Proving the ground-state spin of cyclooctatetraene as a site energy varies

The molecule is C₈H₈, with the SMILES C1=CC=CC=CC=C1. Its eight carbons, numbered in that order, have one π orbital each, and the eight bonds are 1–2–…–8 and 1–8. The Hamiltonian is H = −t Σ hᵢⱼ + U Σ nᵢ↑nᵢ↓, where hᵢⱼ = Σσ (c†ᵢσ cⱼσ + h.c.) hops along a bond. Here t = 1 and U = 2, so energies are in units of t.

Let H(λ) be this Hamiltonian with the energy of atoms 1, 2, 3 and 4 lowered by λ. E(S) is the finite model's lowest energy with eight electrons and total spin S. Which spin is lowest at each point of 2 ≤ λ ≤ 6?

Lower bounds are rounded down, intervals where the spin is proved are rounded inwards, and those that contain a crossing outwards. Percentages come from the printed intervals.

Values on a grid prove nothing in between, but each E is a minimum of functions linear in λ, and so is concave. It therefore lies above the chord through any two lower bounds, between their points, and below the straight line ⟨H(λ)⟩ of any one trial state, whose slope is that state's occupation of the shifted sites, with a minus sign. The lower bounds below come from verified Cholesky factorizations (the numbers of multiplets are 1764 for S = 0 and 2352 for S = 1; 33 s in all), and the lines from the lowest state at each point, rounded upwards.

λ | E(0) ≥ | line above E(0) | E(1) ≥ | line above E(1) | other spins ≥
2 | −15.4630 | −5.2947 − 5.0841λ | −15.3605 | −5.3398 − 5.0103λ | −13.7511
2.45 | −17.8086 | −4.7527 − 5.3289λ | −17.6810 | −4.6718 − 5.3098λ | −16.1991
3 | −20.8019 | −4.1767 − 5.5416λ | −20.7112 | −3.579 − 5.7106λ | −19.2856
3.35 | −22.7593 | −3.8651 − 5.64λ | −22.7538 | −2.7931 − 5.9583λ | −21.2866
3.5 | −23.6081 | −3.7394 − 5.6767λ | −23.6551 | −2.4519 − 6.058λ | −22.1506
4 | −26.6731 | −1.0257 − 6.4118λ | −26.7588 | −1.3862 − 6.3431λ | −25.0520
4.5 | −29.9269 | −0.2767 − 6.5889λ | −29.9836 | −0.5434 − 6.5422λ | −27.9776
4.75 | −31.6139 | 3.0906 − 7.3061λ | −31.6284 | −0.2139 − 6.6135λ | −29.4470
4.8 | −31.9800 | 3.2273 − 7.3348λ | −31.9594 | −0.1545 − 6.6259λ | −29.7413
6 | −41.0522 | 5.211 − 7.7105λ | −40.0382 | 0.8162 − 6.809λ | −36.8365

The lines above E(0) from λ = 4.8 and 6 meet at λ ≈ 5.28001, at a height of −35.5005. The nearest rival chord, under E(1), is at −35.1910 there and clears both ends too, so S = 0 on that whole interval. Between λ = 4.8 and 4.75, the chord under E(1) minus the line 3.2273 − 7.3348λ above E(0) goes from 0.02034 to −0.0154, which gives S = 0 from 4.8 down to 4.7716. Between λ = 4.75 and 4.8, the chord under E(0) minus the line −0.2139 − 6.6135λ above E(1) goes from 0.014125 to −0.0213, which gives S = 1 from 4.75 up to 4.7699. The points were chosen one at a time, each near the middle of a long stretch that was still open. Using every interval's chords and the lines from its two ends, they decide this much:

point added | proved | share of the range left open
2 and 6 | S = 0 on (2, 2.09) and (5.35, 6) | 82%
4 | S = 0 on (2, 2.16) and (5.06, 6); S = 1 on (3.89, 4.1) | 67%
3 | S = 0 on (2, 2.38), (2.53, 3.17) and (5.06, 6); S = 1 on (3.82, 4.1) | 44%
4.5 | S = 0 on (2, 2.38), (2.53, 3.17) and (5, 6); S = 1 on (3.82, 4.56) | 31%
3.5 | S = 0 on (2, 2.38), (2.53, 3.27) and (5, 6); S = 1 on (3.4, 4.56) | 18%
4.8 | S = 0 on (2, 2.38), (2.53, 3.27) and (4.78, 6); S = 1 on (3.4, 4.7) | 9.0%
2.45 | S = 0 on (2, 3.27) and (4.78, 6); S = 1 on (3.4, 4.7) | 5.3%
3.35 | S = 0 on (2, 3.36) and (4.78, 6); S = 1 on (3.37, 4.7) | 2.3%
4.75 | S = 0 on (2, 3.3643) and (4.7716, 6); S = 1 on (3.3697, 4.7699) | 0.18%

The singlet and the triplet cross somewhere in 3.3643 ≤ λ ≤ 3.3697. At λ = 3.35 their lines' slopes are −5.64 and −5.9583, so raising λ favours the triplet. The triplet and the singlet cross somewhere in 4.7699 ≤ λ ≤ 4.7716. At λ = 4.75 their lines' slopes are −6.6135 and −7.3061, so raising λ favours the singlet.